Order of two Bloch levels at Γ in a tetragonal lattice with space group P4₂2₁2

A particle in the infinite continuum has H = −∇² + V, with

V = 0.5 C₁ − 0.4 C₂ − 0.4 C₃ − 0.5 C₄
C₁ = cos 2z
C₂ = cos x cos z + cos y cos z
C₃ = cos x sin 2z − cos y sin 2z
C₄ = sin x sin y cos z

The coordinates are the phases bᵢ·r of the cell's reciprocal basis, so ∇² = ∂x² + ∂y² + 0.25∂z², with energies in units of ħ²b₁²/2m. Reciprocal vectors G = (h, j, l) have integer entries, and |G|² = h² + j² + 0.25l².

At Bloch vector k = (0, 0, 0), sector A is even under (x, y, z) → (−x + π, y + π, −z + π), and odd under (−y + π, x + π, z + π). Sector B is odd under (−x + π, y + π, −z + π) and (−y + π, x + π, z + π). Bound their lowest levels, E_A and E_B, and Δ = E_B − E_A.

Bounds are rounded outwards (lower ones down, upper ones up). Percentages, and bounds on Δ for this V, come from the printed numbers.

Term by term V ≥ −(0.5×1 + 0.4×2 + 0.4×2 + 0.5×1) = −2.6, and subdividing the cell proves V ≥ v = −0.944.

Sector A has symmetrized waves of kinetic energy 0.25, 1.25, 2, …, of which 14 are needed.

function | kinetic energy t | mean square
f₁ = sin z | 0.25 | 1/2
f₂ = cos x cos z − cos y cos z | 1.25 | 1/2
f₃ = cos x sin 2z + cos y sin 2z | 2 | 1/2
f₄ = cos x cos y sin z | 2.25 | 1/8
f₅ = sin 3z | 2.25 | 1/2
f₆ = sin x sin y sin 2z | 3 | 1/8
f₇ = cos x cos 3z − cos y cos 3z | 3.25 | 1/2
f₈ = cos 2x − cos 2y | 4 | 1
f₉ = cos 2x sin z + cos 2y sin z | 4.25 | 1/2
f₁₀ = cos x cos y sin 3z | 4.25 | 1/8
f₁₁ = sin 2x sin y − sin x sin 2y | 5 | 1/2
f₁₂ = cos 2x cos 2z − cos 2y cos 2z | 5 | 1/2
f₁₃ = sin 2x sin y cos 2z − sin x sin 2y cos 2z | 6 | 1/4
f₁₄ = cos 2x sin 3z + cos 2y sin 3z | 6.25 | 1/2

C₁f₁ = −(1/2) f₁ + (1/2) f₅
C₂f₁ = (1/2) f₃
C₃f₁ = (1/2) f₂ − (1/2) f₇
C₄f₁ = (1/2) f₆
Vf₁ = −0.25 f₁ − 0.2 f₂ − 0.2 f₃ + 0.25 f₅ − 0.25 f₆ + 0.2 f₇
C₁f₂ = (1/2) f₂ + (1/2) f₇
C₂f₂ = (1/4) f₈ + (1/4) f₁₂
C₃f₂ = (1/2) f₁ − f₄ + (1/2) f₅ + (1/4) f₉ − f₁₀ + (1/4) f₁₄
C₄f₂ = (1/4) f₁₁ + (1/4) f₁₃
Vf₂ = −0.2 f₁ + 0.25 f₂ + 0.4 f₄ − 0.2 f₅ + 0.25 f₇ − 0.1 f₈ − 0.1 f₉ + 0.4 f₁₀ − 0.125 f₁₁ − 0.1 f₁₂ − 0.125 f₁₃ − 0.1 f₁₄

So f₁ has energy θ = 0.25 − 0.25 = 0, and squared couplings (after normalization) w₂ = 0.2² = 0.04, w₃ = 0.2² = 0.04, w₅ = 0.25² = 0.0625, w₆ = 0.25²/4 = 0.015625 and w₇ = 0.2² = 0.04. Orthogonal to f₁ and f₂, H ≥ t + v ≥ 2 − 0.944 = 1.056. So E = −0.125 is a lower bound if the Schur complement of H − E on f₁ and f₂ is nonnegative. Each other function lowers that by at most the product of its couplings over t + v − E, which leaves 1/2 × [[a, b], [b, c]], with
a = 0.125 − 0.04/1.181 − 0.0625/1.431 − 0.015625/2.181 − 0.04/2.431 ≥ 0.0238
c = 1.625 − 0.08/1.431 − 0.0625/2.431 − 0.02/3.181 − 0.05/3.431 − 0.025625/4.181 − 0.0078125/5.181 − 0.01/5.431 ≥ 1.513
|b| = |−0.2 + 0.05/1.431 − 0.05/2.431| ≤ 0.1857
As a > 0 and ac ≥ b², E_A ≥ −0.125. From above, f₁ + u f₂ has energy (−0.4 u + 1.5 u²)/(1 + u²), and u = 0.13 gives E_A ≤ −0.026.

Sector B starts at t = 0.25, 1, 1.25, …, of which twelve are needed.

function | t | mean square
g₁ = cos z | 0.25 | 1/2
g₂ = cos x + cos y | 1 | 1
g₃ = cos x sin z − cos y sin z | 1.25 | 1/2
g₄ = sin x sin y | 2 | 1/4
g₅ = cos x cos 2z + cos y cos 2z | 2 | 1/2
g₆ = cos x cos y cos z | 2.25 | 1/8
g₇ = cos 3z | 2.25 | 1/2
g₈ = sin x sin y cos 2z | 3 | 1/8
g₉ = cos x sin 3z − cos y sin 3z | 3.25 | 1/2
g₁₀ = cos 2x cos z + cos 2y cos z | 4.25 | 1/2
g₁₁ = cos 2x sin 2z − cos 2y sin 2z | 5 | 1/2
g₁₂ = sin 2x sin y cos z + sin x sin 2y cos z | 5.25 | 1/4

C₁g₁ = (1/2) g₁ + (1/2) g₇
C₂g₁ = (1/2) g₂ + (1/2) g₅
C₃g₁ = (1/2) g₃ + (1/2) g₉
C₄g₁ = (1/2) g₄ + (1/2) g₈
Vg₁ = 0.25 g₁ − 0.2 g₂ − 0.2 g₃ − 0.25 g₄ − 0.2 g₅ + 0.25 g₇ − 0.25 g₈ − 0.2 g₉
C₁g₂ = g₅
C₂g₂ = g₁ + 2 g₆ + (1/2) g₁₀
C₃g₂ = (1/2) g₁₁
C₄g₂ = (1/2) g₁₂
Vg₂ = −0.4 g₁ + 0.5 g₅ − 0.8 g₆ − 0.2 g₁₀ − 0.2 g₁₁ − 0.25 g₁₂

Here θ = 0.25 + 0.25 = 0.5, and w₂ = 0.2²×2 = 0.08, w₃ = 0.2² = 0.04, w₄ = 0.25²/2 = 0.03125, w₅ = 0.2² = 0.04, w₇ = 0.25² = 0.0625, w₈ = 0.25²/4 = 0.015625 and w₉ = 0.2² = 0.04. Keeping g₁ and g₂, with E = 0.095 below 1.25 − 0.944:
a = 0.405 − 0.04/0.211 − 0.07125/0.961 − 0.0625/1.211 − 0.015625/1.961 − 0.04/2.211 ≥ 0.0636
c = 1.81 − 0.25/0.961 − 0.16/1.211 − 0.04/3.211 − 0.04/3.961 − 0.03125/4.211 ≥ 1.3877
|b| = |−0.4 + 0.1/0.961| ≤ 0.296
As a > 0 and ac ≥ b², E_B ≥ 0.095. From above, g₁ + u g₂ has energy (0.5 − 0.8 u + 2 u²)/(1 + 2 u²), and u = 0.32 gives E_B ≤ 0.373.

So far 0.121 ≤ Δ ≤ 0.498, which already puts A lower. Now let P project on a sector's n functions of least kinetic energy, listed above or not. Ritz's upper bound ignores the rest. Schur's lower bound keeps the couplings to them, but lowers V to −0.944 among them. Aronszajn's lowers W = V + 0.944 ≥ 0 to WP(PWP)⁻¹PW, and also bounds the second level, which Temple's inequality needs.

sector | n | Ritz (upper) | Schur | Aronszajn | Temple | (upper − best lower)/splitting | time
A | 1 | 0.00 | −0.18 | −0.15 | −0.50 | 44% | 4 ms
A | 3 | −0.045 | −0.105 | −0.100 | −0.141 | 16% | 5 ms
A | 7 | −0.0832 | −0.0847 | −0.0847 | −0.0878 | 0.44% | 5 ms
A | 18 | −0.08412 | −0.08446 | −0.08445 | −0.08565 | 0.096% | 6 ms
A | 40 | −0.08440828 | −0.08440929 | −0.08440927 | −0.08441681 | 0.00029% | 10 ms
B | 1 | 0.50 | −0.14 | −0.05 | no bound | 161% | 4 ms
B | 3 | 0.33 | 0.19 | 0.21 | −0.09 | 35% | 4 ms
B | 7 | 0.269 | 0.254 | 0.255 | 0.204 | 4.1% | 5 ms
B | 16 | 0.2590 | 0.2578 | 0.2578 | 0.2490 | 0.35% | 6 ms
B | 36 | 0.2579943 | 0.2579870 | 0.2579870 | 0.2578679 | 0.0021% | 10 ms
B | 81 | 0.25798761 | 0.25798760 | 0.25798760 | 0.25798740 | 2.9×10⁻⁶% | 20 ms

Hence 0.34239588 ≤ Δ ≤ 0.34239688, and A is lower. Among all the levels at this k (uncertified), E_A is band 2 and E_B is band 3.

First-order perturbation theory gives Δ = 0.5. Second order gives 0 − 0.04/1 − 0.04/1.75 − 0.0625/2 − 0.015625/2.75 − 0.04/3 ≈ −0.1131 for A, which is provably too low, by about 8.4% of |Δ|. For B it gives 0.5 − 0.08/0.75 − 0.04/1 − 0.07125/1.75 − 0.0625/2 − 0.015625/2.75 − 0.04/3 ≈ 0.2624, which is provably too high, by about 1.3% of |Δ|.

With λV in place of V, the two unrounded second-order sums predict Δ ≈ 0.5 λ − 0.124524 λ².

λ | predicted | certified Δ
−1 | −0.625 | [−0.536, −0.535]
0.25 | 0.117 | [0.116, 0.117]
0.5 | 0.219 | [0.212, 0.213]
1 | 0.375 | [0.342, 0.343]
2 | 0.502 | [0.430, 0.431]
4 | 0.00762 | [0.368, 0.369]